A few dressed operators in place of all of T1 and T2: 10 electrons in 8 orbitals of the anion [N-]=C=CO

The anion C₂H₂NO⁻ (SMILES [N-]=C=CO, with its heavy atoms numbered from the left). Bond lengths in Å: N–C2 1.18; C2–C3 1.36. We keep 10 electrons in 8 localized RHF/cc-pVDZ orbitals, and freeze the other 20. Filled in the mean field: 1 = σ(N–C2), 2 = sp(N), 3 = π(N–C2), 4 = π′(N–C2), 5 = π(C2–C3). Empty: 6 = π*(N–C2), 7 = π*(N–C2–C3), 8 = σ*(N–C2).

H = Σ h_pq E_pq + ½ Σ (pq|rs)(E_pq E_rs − δ_qr E_ps), where E_pq = a_p†a_q + b_p†b_q, and a and b annihilate up and down electrons. Our bounds are for this finite model, defined by these rounded integrals, with h_pq = h_qp, (pq|rs) = (qp|rs) = (rs|pq) and all others zero. Repulsion integrals under 15 were replaced by their mean field. All energies are in millihartree.
h11 = −5522, h22 = −4384, h33 = −4194, h44 = −4344, h55 = −2700, h66 = −3976, h77 = −3565, h88 = −3850, h12 = −110, h15 = −4, h18 = −385, h23 = 1, h24 = −3, h25 = −5, h28 = −160, h35 = −5, h36 = −384, h45 = −25, h47 = −312, h57 = 512, h67 = −1, h78 = 47
(11|11) = 849, (11|22) = 498, (11|33) = 583, (11|44) = 602, (11|55) = 289, (11|66) = 583, (11|77) = 529, (11|88) = 764, (22|22) = 745, (22|33) = 457, (22|44) = 522, (22|55) = 203, (22|66) = 501, (22|77) = 405, (22|88) = 522, (33|33) = 507, (33|44) = 478, (33|55) = 280, (33|66) = 519, (33|77) = 442, (33|88) = 561, (44|44) = 555, (44|55) = 262, (44|66) = 494, (44|77) = 466, (44|88) = 579, (55|55) = 503, (55|66) = 298, (55|77) = 374, (55|88) = 298, (66|66) = 562, (66|77) = 475, (66|88) = 590, (77|77) = 506, (77|88) = 535, (88|88) = 747
(12|12) = 17, (13|13) = 82, (14|14) = 84, (16|16) = 31, (17|17) = 28, (18|18) = 155, (23|23) = 36, (24|24) = 54, (26|26) = 59, (27|27) = 37, (28|28) = 33, (34|34) = 21, (36|36) = 148, (38|38) = 34, (46|46) = 16, (47|47) = 114, (48|48) = 36, (57|57) = 76, (67|67) = 19, (68|68) = 50, (78|78) = 44
(11|12) = −38, (11|18) = 54, (11|28) = 53, (11|36) = 33, (11|47) = 28, (11|57) = −94, (22|12) = 26, (22|18) = 111, (22|28) = −53, (22|36) = 162, (22|45) = −32, (22|47) = 150, (22|57) = −69, (33|18) = 24, (33|28) = 31, (33|36) = 24, (33|47) = 22, (33|57) = −68, (44|18) = 66, (44|28) = 21, (44|36) = 66, (44|47) = 73, (44|57) = −79, (55|18) = −35, (55|28) = 23, (55|36) = −60, (55|47) = −60, (55|57) = 76, (66|18) = 26, (66|28) = 27, (66|36) = 25, (66|47) = 26, (66|57) = −73, (77|12) = −16, (77|18) = −18, (77|28) = 35, (77|36) = −25, (77|45) = 18, (77|47) = −23, (77|57) = −48, (88|12) = −28, (88|18) = 52, (88|28) = 40, (88|36) = 30, (88|47) = 31, (88|57) = −95
(12|18) = 27, (12|36) = 32, (12|47) = 29, (13|23) = 20, (13|26) = 40, (13|68) = 58, (14|24) = 31, (14|27) = 35, (14|58) = −15, (14|78) = 53, (16|23) = 20, (16|26) = 16, (16|38) = 31, (17|24) = 16, (17|48) = 27, (18|28) = −25, (18|36) = 115, (18|45) = −29, (18|47) = 101, (23|26) = 43, (24|27) = 41, (24|48) = 18, (26|68) = 27, (27|78) = 20, (28|36) = −26, (28|47) = −24, (34|67) = 16, (36|45) = −31, (36|47) = 104, (45|47) = −33

Can we bound the energy E of the lowest singlet to within 1.5 with a few well-chosen sums of cubic operators? The variational 2-RDM (two-electron reduced density matrix) lower bound, or bootstrap, is a semidefinite program. Its unknowns are the one- and two-body moments (expectation values), and it minimizes ⟨H⟩ under conditions that the true state meets. The moments that it finds, the minimizer, need not be those of any state. They can be taken real, and averaged over spin rotations. We start with the sum rules ⟨N⟩ = 10, ⟨E_pq N⟩ = 10⟨E_pq⟩ and ⟨S²⟩ = 0, and with ⟨O†O⟩ ≥ 0 for every O that removes two electrons (the P condition), adds two (Q) or moves one (G). The three-index conditions T1 and T2 are large, so we impose them only on a few chosen operators, such as eigenvectors of their matrices at the current minimizer. Each can give a separate inequality, or a row of a small matrix, which covers their combinations too. At each step we try further conditions, shortlist them by their results, and from that list keep the cheapest that meets the target, or else the cheapest that gains at least nine tenths as much as the best.

For orbital 1, say, α1 = a1†a1, β1 = b1†b1, α1′ = 1 − α1, n1 = E11, m1 = 2 − n1, S1 is its spin, and z1 and d1 project on zero and double occupation. A configuration lists the number of electrons in each orbital. The upper bound comes from a trial state, here the lowest singlet eigenvector, at −23122.33. Its main configurations, with their weights rounded down, are 22222000 93.7%, 22112110 1.7%, 22022200 1.4%, 22202020 0.66%, 12122101 0.47%, 22220020 0.40%. Numbers are computed in floating point unless they are called proved. Proved bounds are rounded outwards. Unproved energies and gains can be off by 1 in their last digit, as we round them so that they add up. Working uses the printed numbers, an expectation value given without working uses the unrounded moments, and a 0 may be a small number rounded.

Step 1. P, Q and G give −23130.08, which leaves a gap of 7.75. We show a few of the moments, rounded, in units of 10⁻⁴. We mostly pick ones that differ a lot from the trial state's, or that a test below depends on.
moment | meaning | trial state | minimizer
d7 | π*(N–C2–C3) doubly occupied | 129 | 164
S3·S4 | spin correlation of π(N–C2) and π′(N–C2) | −10 | 45
S3·S7 | spin correlation of π(N–C2) and π*(N–C2–C3) | 10 | −51
S4·S6 | spin correlation of π′(N–C2) and π*(N–C2) | 10 | −57
S6·S7 | spin correlation of π*(N–C2) and π*(N–C2–C3) | −11 | 61
E81² | a pair from σ(N–C2) to σ*(N–C2) | −857 | −1015
E73E64 | electrons from π(N–C2) to π*(N–C2–C3) and from π′(N–C2) to π*(N–C2) | 1171 | 2028
Against the trial state, the minimizer changes the terms of H that move no electrons by +11.1. Among the others, it saves most on moving two electrons from π(N–C2) and π′(N–C2) to π*(N–C2) and π*(N–C2–C3) (−4.2), then a pair from σ(N–C2) to σ*(N–C2) (−2.5), then a pair from π(N–C2) to π*(N–C2) (−2.0).
With K = n6 + n7 + n8 electrons excited, ⟨K(K − 1)⟩/⟨K⟩ would be 1 for double excitations alone. It is 1.08 in the trial state and 1.55 in the minimizer, whose excitations come in larger bunches.

Erdahl's T1 condition is ⟨O†O + OO†⟩ ≥ 0 for any sum O of products of three annihilators. The three-body terms cancel. T2 is like T1, but for products of a creator followed by two annihilators.
We count one eigenvector for each spin multiplet, and mark the quartets with a star. T1's lowest eigenvalues are −34, −30, −28, −25, −25, −21, −20, −19, −16, −16. T2's lowest eigenvalues are −75, −71, −62, −59, −56, −52, −52, −52, −50, −49. The lowest eigenvector of T2 begins 0.50 a7†b7a7 − 0.31 a6†b7a6 + 0.30 a4†b7a4 + 0.27 a6†a7b6 − 0.25 a5†b7a5. These terms carry 57% of its weight, and on their own give ⟨O†O + OO†⟩ = 56, so the small terms are what makes it negative.

To find the numbered tests, we scan thousands of simple three-index inequalities at the minimizer, and pick a few that it breaks, favouring short ones with a large estimated gain.

(1) This tests the spins and occupations of π(N–C2), π′(N–C2) and π*(N–C2–C3) with the T2 operators u = b7†a4a7 and v = b3†a3a4, writing (u,v) for ⟨u†v + vu†⟩.
(u,u) = ⟨α4α7β7′ + α4′α7′β7⟩ = ⟨½ n7 − d7 + ⅔ S4·S7⟩ = ½(555) − 164 + ⅔(−185) ≈ −9.8, which is already impossible
(v,v) = ⟨α3β3′α4 + α3′β3α4′⟩ = ⟨½ m3 − z3 + ⅔ S3·S4⟩ = ½(608) − 181 + ⅔(45) = 153
(u,v) = ⟨a3†b7†b3a7⟩ = ⟨−⅔ S3·S7⟩ = −⅔(−51) = 34
For O = 6u − v, (O,O) = 36(−9.8) + 153 − 12(34) ≈ −608, which is impossible. The trial state gives 425.

T2′ extends T2 by letting each of its two squares add its own single annihilators, on any of the same orbitals, to O. Three sets in braces give the orbitals for each of O's three factors. Eigenvectors halfway to the trial state are taken at the mean of its moments and the minimizer's. Hastings's perturbative operators are [T, a_p] for empty p and [T†, a_p] for filled p, where T = ½ Σ (pi|qj) E_pi E_qj/(ε_i + ε_j − ε_p − ε_q), over filled i, j and empty p, q, has the double excitations of first-order perturbation theory, and ε is the diagonal of the Fock matrix.
A condition's cost is its number of Lagrange multipliers: one for an equation or inequality, and r(r + 1)/2 for each spin block with r rows, which makes 6304 for P, Q and G. Its gain is the rise in the bound when we add it and solve again.
To search for good orbitals for a type of condition, we estimate the gains of many choices, solve with up to three of the most promising, and list the best. Other candidates may just take the orbitals of a numbered test. In all we solve with 13 conditions, and list 12.
condition | cost | gain
lowest T1 eigenvector | 1 | 0.23
(1) with any coefficients | 3 | 0.17
8 lowest T1 eigenvectors as separate inequalities | 8 | 0.79
8 lowest T2 eigenvectors as separate inequalities | 8 | 1.03
8 lowest T1 eigenvectors as one matrix | 36 | 0.95
8 lowest T2 eigenvectors as one matrix | 36 | 1.39
8 lowest T2 eigenvectors halfway to the trial state as one matrix | 36 | 2.10
16 lowest T2 eigenvectors as one matrix | 108 | 1.74
16 lowest T1 eigenvectors as one matrix | 136 | 1.23
T2 on {4,7}†{3,6}{4,7} | 172 | 0.43
T2′ on the commutators [H, a_p] | 300 | 0.00
T2′ on the perturbative operators | 300 | 0.17
We keep the 8 lowest T2 eigenvectors halfway to the trial state as one matrix, and the gap falls to 5.65.

Step 2.
moment | meaning | trial state | minimizer
n6 | electrons in π*(N–C2) | 579 | 677
m1n8 | holes in σ(N–C2) times electrons in σ*(N–C2) | 172 | 216
S4·S7 | spin correlation of π′(N–C2) and π*(N–C2–C3) | −180 | −215
E87² | a pair from π*(N–C2–C3) to σ*(N–C2) | 39 | 59
E63E74 | electrons from π(N–C2) to π*(N–C2) and from π′(N–C2) to π*(N–C2–C3) | −2648 | −3011
⟨K(K − 1)⟩/⟨K⟩ is 1.26, against 1.08 in the trial state.

T1's lowest eigenvalues are −18, −17, −16, −15, −14, −13, −13, −11, −11, −9.4. T2's lowest eigenvalues are −33, −32, −31, −30, −29, −27, −23, −22, −21, −21. The lowest eigenvector of T2 begins 0.29 a6†b6a6 − 0.26 a7†b6a4 + 0.26 b4†b7b3 − 0.25 b7†b6b4 − 0.25 a3†a6b3. These terms carry 34% of its weight, and on their own give ⟨O†O + OO†⟩ = 99.

(2) This tests the amplitude for moving a pair from π*(N–C2) to σ*(N–C2) with the T1 operators u = a1a8b8, v = a1a6b6 and w = a1a7b7.
(u,u) = ⟨α1α8β8 + α1′α8′β8′⟩ = ⟨½ m1 + d8 − ½ m1n8⟩ = ½(147) + 39 − ½(216) = 4.5
(v,v) = ⟨α1α6β6 + α1′α6′β6′⟩ = ⟨½ m1 + d6 − ½ m1n6⟩ = ½(147) + 183 − ½(86) = 213.5
(w,w) = ⟨α1α7β7 + α1′α7′β7′⟩ = ⟨½ m1 + d7 − ½ m1n7⟩ = ½(147) + 128 − ½(108) = 147.5
(u,v) = ⟨a8†b8†b6a6⟩ = ⟨½ E86²⟩ = ½(71) = 35.5
(u,w) = ⟨a8†b8†b7a7⟩ = ⟨½ E87²⟩ = ½(59) = 29.5
(v,w) = ⟨a7†b7†b6a6⟩ = ⟨½ E76²⟩ = ½(12) = 6
For O = 6u − v − w, (O,O) = 36(4.5) + 213.5 + 147.5 − 12(35.5) − 12(29.5) + 2(6) = −245, which is impossible. The trial state gives 181. Mixing in 245/426 ≈ 58% of the trial state would repair it, so alone it can close at most that much of the gap.

We solve with 11 conditions, and list 10.
condition | cost | gain
lowest T1 eigenvector | 1 | 0.16
(2) alone | 1 | 0.04
8 lowest T1 eigenvectors as separate inequalities | 8 | 0.47
8 lowest T2 eigenvectors as separate inequalities | 8 | 0.82
16 lowest T1 eigenvectors as separate inequalities | 16 | 0.57
8 lowest T1 eigenvectors as one matrix | 36 | 0.52
8 lowest T2 eigenvectors as one matrix | 36 | 0.93
8 lowest T2 eigenvectors halfway to the trial state as one matrix | 36 | 1.09
8 lowest T2 eigenvectors in one matrix with those kept | 136 | 1.01
T2 on {4,7}†{1,8}{4,7} | 172 | 0.08
We keep the 8 lowest T2 eigenvectors halfway to the trial state as one matrix, and the gap falls to 4.56.

Step 3.
moment | meaning | trial state | minimizer
n7 | electrons in π*(N–C2–C3) | 510 | 598
m1n8 | holes in σ(N–C2) times electrons in σ*(N–C2) | 172 | 204
S4·S7 | spin correlation of π′(N–C2) and π*(N–C2–C3) | −180 | −217
E41² | a pair from σ(N–C2) to π′(N–C2) | 33 | 48
E63E74 | electrons from π(N–C2) to π*(N–C2) and from π′(N–C2) to π*(N–C2–C3) | −2648 | −2956

T1's lowest eigenvalues are −17, −15, −13, −13, −11, −9.3, −9.0, −7.6, −6.1, −4.9. T2's lowest eigenvalues are −24, −23, −21, −20, −19, −18, −18, −17, −16, −16. The lowest eigenvector of T2 begins 0.52 b3†b6b3 + 0.30 a3†a6b3 − 0.23 a2†b6a2 − 0.22 b7†b6b4 − 0.22 b2†b6b2. These terms carry 51% of its weight, and on their own give ⟨O†O + OO†⟩ = 204.

(3) This tests the amplitude for moving an electron from σ(N–C2) to sp(N) with the T1 operators u = a1b1a8, v = b1a2a8 and w = a4b4a8.
(u,u) = ⟨α1β1α8 + α1′β1′α8′⟩ = ⟨½ n8 + z1 − ½ m1n8⟩ = ½(164) + 28 − ½(204) = 8
(v,v) = ⟨β1α2α8 + β1′α2′α8′⟩ = ⟨½ n8 + ¼ m1m2 − ¼ m1n8 − ¼ m2n8 − ⅓ S1·S2 − ⅓ S1·S8 + ⅓ S2·S8⟩ = ½(164) + ¼(14) − ¼(204) − ¼(39) − ⅓(−2) − ⅓(−43) + ⅓(−8) ≈ 37
(w,w) = ⟨α4β4α8 + α4′β4′α8′⟩ = ⟨½ n8 + z4 − ½ m4n8⟩ = ½(164) + 86 − ½(80) = 128
(u,v) = ⟨a2†a1β1′ − a2†a1α8⟩ = ⟨½ E21m1 − ⅙ E21n8 + ⅙ E81E28⟩ = ½(11) − ⅙(61) + ⅙(−72) ≈ −16.7
(u,w) = ⟨a4†b4†b1a1⟩ = ⟨½ E41²⟩ = ½(48) = 24
(v,w) = ⟨−a4†b4†b1a2⟩ = ⟨−½ E41E42⟩ = −½(−19) = 9.5
For O = 6u + 3v − w, (O,O) = 36(8) + 9(37) + 128 + 36(−16.7) − 12(24) − 6(9.5) ≈ −197, which is impossible. The trial state gives 241.

We solve with 11 conditions, and list 10.
condition | cost | gain
(3) with any coefficients | 6 | 0.06
8 lowest T1 eigenvectors as separate inequalities | 8 | 0.31
8 lowest T2 eigenvectors as separate inequalities | 8 | 0.40
16 lowest T2 eigenvectors as separate inequalities | 16 | 0.47
8 lowest T1 eigenvectors halfway to the trial state as one matrix | 29 | 0.52
8 lowest T1 eigenvectors as one matrix | 36 | 0.38
8 lowest T2 eigenvectors as one matrix | 36 | 0.46
16 lowest T1 eigenvectors as one matrix | 108 | 0.58
T2 on {1,4}†{1,4}{7,8} | 172 | 0.01
8 lowest T2 eigenvectors in one matrix with those kept | 300 | 0.75
We keep the 8 lowest T2 eigenvectors in one matrix with those kept, and the gap falls to 3.81.

Step 4.
moment | meaning | trial state | minimizer
m4 | holes in π′(N–C2) | 415 | 466
n7 | electrons in π*(N–C2–C3) | 510 | 573
m1n8 | holes in σ(N–C2) times electrons in σ*(N–C2) | 172 | 200
E74² | a pair from π′(N–C2) to π*(N–C2–C3) | −1667 | −1831
E81E28 | electrons from σ(N–C2) to σ*(N–C2) and from σ*(N–C2) to sp(N) | −68 | −76
Against the trial state, the minimizer changes the terms of H that move no electrons by +5.8. Among the others, it saves most on moving a pair from π′(N–C2) to π*(N–C2–C3) (−1.9), then two electrons from σ(N–C2) and π(N–C2) to π*(N–C2) and σ*(N–C2) (−1.7), then a pair from σ(N–C2) to σ*(N–C2) (−1.3).

T1's lowest eigenvalues are −9.4, −9.2, −8.3, −6.6, −5.7, −5.6, −5.2, −4.7, −4.2, −2.8. T2's lowest eigenvalues are −15, −14, −13, −13, −12, −11, −11, −11, −10*, −10.

(4) This tests the amplitude for moving an electron from σ(N–C2) to sp(N) with the T1 operators u = a1b1a8, v = a1a2b8 and w = a2b2a8.
(u,u) = ⟨α1β1α8 + α1′β1′α8′⟩ = ⟨½ n8 + z1 − ½ m1n8⟩ = ½(163) + 26 − ½(200) = 7.5
(v,v) = ⟨α1α2β8 + α1′α2′β8′⟩ = ⟨½ n8 + ¼ m1m2 − ¼ m1n8 − ¼ m2n8 + ⅓ S1·S2 − ⅓ S1·S8 − ⅓ S2·S8⟩ = ½(163) + ¼(19) − ¼(200) − ¼(32) + ⅓(0) − ⅓(−49) − ⅓(−9) ≈ 48
(w,w) = ⟨α2β2α8 + α2′β2′α8′⟩ = ⟨½ n8 + z2 − ½ m2n8⟩ = ½(163) + 26 − ½(32) = 91.5
(u,v) = ⟨−a2†b8†b1a8⟩ = ⟨−⅙ E21n8 − ⅓ E81E28⟩ = −⅙(55) − ⅓(−76) ≈ 16.2
(u,w) = ⟨a2†b2†b1a1⟩ = ⟨½ E21²⟩ = ½(29) = 14.5
(v,w) = ⟨a8†b2†b8a1⟩ = ⟨⅙ E21n8 + ⅓ E81E28⟩ = ⅙(55) + ⅓(−76) ≈ −16.2
For O = 5u − 2v − w, (O,O) = 25(7.5) + 4(48) + 91.5 − 20(16.2) − 10(14.5) + 4(−16.2) ≈ −63, which is impossible. The trial state gives 193. So alone it can close at most 63/256 ≈ 25% of the gap.

We solve with 11 conditions, and list 10.
condition | cost | gain
lowest T1 eigenvector | 1 | 0.04
(4) alone | 1 | 0.01
8 lowest T1 eigenvectors as separate inequalities | 8 | 0.19
8 lowest T2 eigenvectors as separate inequalities | 8 | 0.26
8 lowest T1 eigenvectors halfway to the trial state as one matrix | 29 | 0.32
8 lowest T1 eigenvectors as one matrix | 36 | 0.27
8 lowest T2 eigenvectors as one matrix | 36 | 0.32
T1 on {8}{1,2,3}{1,2,3,8} | 84 | 0.04
16 lowest T2 eigenvectors as one matrix | 121 | 0.53
8 lowest T2 eigenvectors in one matrix with those kept | 528 | 0.46
We keep the 16 lowest T2 eigenvectors as one matrix, and the gap falls to 3.28.

Step 5.
moment | meaning | trial state | minimizer
S3·S6 | spin correlation of π(N–C2) and π*(N–C2) | −167 | −154
S3·S7 | spin correlation of π(N–C2) and π*(N–C2–C3) | 10 | 2
S4·S7 | spin correlation of π′(N–C2) and π*(N–C2–C3) | −180 | −166
E61E83 | electrons from σ(N–C2) to π*(N–C2) and from π(N–C2) to σ*(N–C2) | 51 | −18
E71E84 | electrons from σ(N–C2) to π*(N–C2–C3) and from π′(N–C2) to σ*(N–C2) | 103 | 31

T1's lowest eigenvalues are −7.6, −6.8, −5.8, −4.9, −4.6, −4.0, −3.2, −2.6*, −2.5, −2.3. T2's lowest eigenvalues are −9.7, −9.5, −9.1, −9.1, −9.0, −8.5, −8.4, −7.9, −7.8, −7.7. The lowest eigenvector of T2 begins 0.54 b3†b6b1 + 0.35 a3†b6a1 + 0.20 a3†a6b1 + 0.18 a7†a8b1 − 0.18 b7†b8b4. These terms carry 52% of its weight, and on their own give ⟨O†O + OO†⟩ = 169.

We solve with 10 conditions, and list 9.
condition | cost | gain
lowest T1 eigenvector | 1 | 0.05
lowest T2 eigenvector | 1 | 0.09
8 lowest T1 eigenvectors as separate inequalities | 8 | 0.09
8 lowest T2 eigenvectors as separate inequalities | 8 | 0.13
7 lowest T1 eigenvectors halfway to the trial state as one matrix | 22 | 0.17
8 lowest T1 eigenvectors as one matrix | 29 | 0.13
8 lowest T2 eigenvectors as one matrix | 36 | 0.17
T2 on {4,5,7}†{5}{1,2,8} | 216 | 0.01
8 lowest T2 eigenvectors in one matrix with those kept | 1129 | 0.49
We keep the 8 lowest T2 eigenvectors in one matrix with those kept, and the gap falls to 2.79.

Step 6.
moment | meaning | trial state | minimizer
S3·S4 | spin correlation of π(N–C2) and π′(N–C2) | −10 | −1
S3·S7 | spin correlation of π(N–C2) and π*(N–C2–C3) | 10 | −4
S4·S6 | spin correlation of π′(N–C2) and π*(N–C2) | 10 | −2
E73E64 | electrons from π(N–C2) to π*(N–C2–C3) and from π′(N–C2) to π*(N–C2) | 1171 | 1406
E81E63 | electrons from σ(N–C2) to σ*(N–C2) and from π(N–C2) to π*(N–C2) | −1259 | −1312

T1's lowest eigenvalues are −5.0, −4.4, −4.2, −3.8, −3.2, −2.5, −2.4, −2.2, −2.0*, −1.7. T2's lowest eigenvalues are −8.2, −7.9, −7.8, −7.5, −7.2, −6.9, −6.6, −6.2, −6.1, −5.9. The lowest eigenvector of T2 begins 0.27 a7†a8b3 − 0.25 b3†b6b3 − 0.21 b3†b8b1 − 0.20 a4†b3a1 − 0.19 a3†a7b4. These terms carry 26% of its weight, and on their own give ⟨O†O + OO†⟩ = 617.

We solve with 10 conditions, and list 9.
condition | cost | gain
8 lowest T1 eigenvectors as separate inequalities | 8 | 0.07
8 lowest T2 eigenvectors as separate inequalities | 8 | 0.13
5 lowest T1 eigenvectors halfway to the trial state as one matrix | 11 | 0.09
12 lowest T1 eigenvectors as separate inequalities | 12 | 0.07
8 lowest T1 eigenvectors as one matrix | 36 | 0.09
8 lowest T2 eigenvectors as one matrix | 36 | 0.15
8 lowest T2 eigenvectors halfway to the trial state as one matrix | 36 | 0.23
T2 on {1,2}†{1,8}{2,8} | 126 | 0.01
8 lowest T2 eigenvectors in one matrix with those kept | 1541 | 0.27
We keep the 8 lowest T2 eigenvectors in one matrix with those kept, and the gap falls to 2.52.

We stop here, at our limit of six steps.

These six additions cost 3163, and fall short of the target. Leaving out each addition in turn would lose 0.00, 0.00, 0.00, 0.00, 0.00 and 0.27. For comparison, P, Q and G would leave 5.00 with all of T1 at a cost of 15792, or 0.51 with all of T2′ at a cost of 164856.

For the conditions that we kept, the Lagrange multipliers write H as a constant plus terms with nonnegative expectation values (a sum-of-squares certificate, too long to print). Rounding them and the trial state, checking in exact arithmetic and rounding the result outwards proves −23124.85 ≤ E ≤ −23122.32.
Evaluating the certificate in the trial state shows where the remaining gap is, rounded so as to add up: 0.05 in P, 0.22 in Q, 0.62 in G, 0.26 in step 5's addition and 1.37 in step 6's addition. The other conditions have under 0.01 each.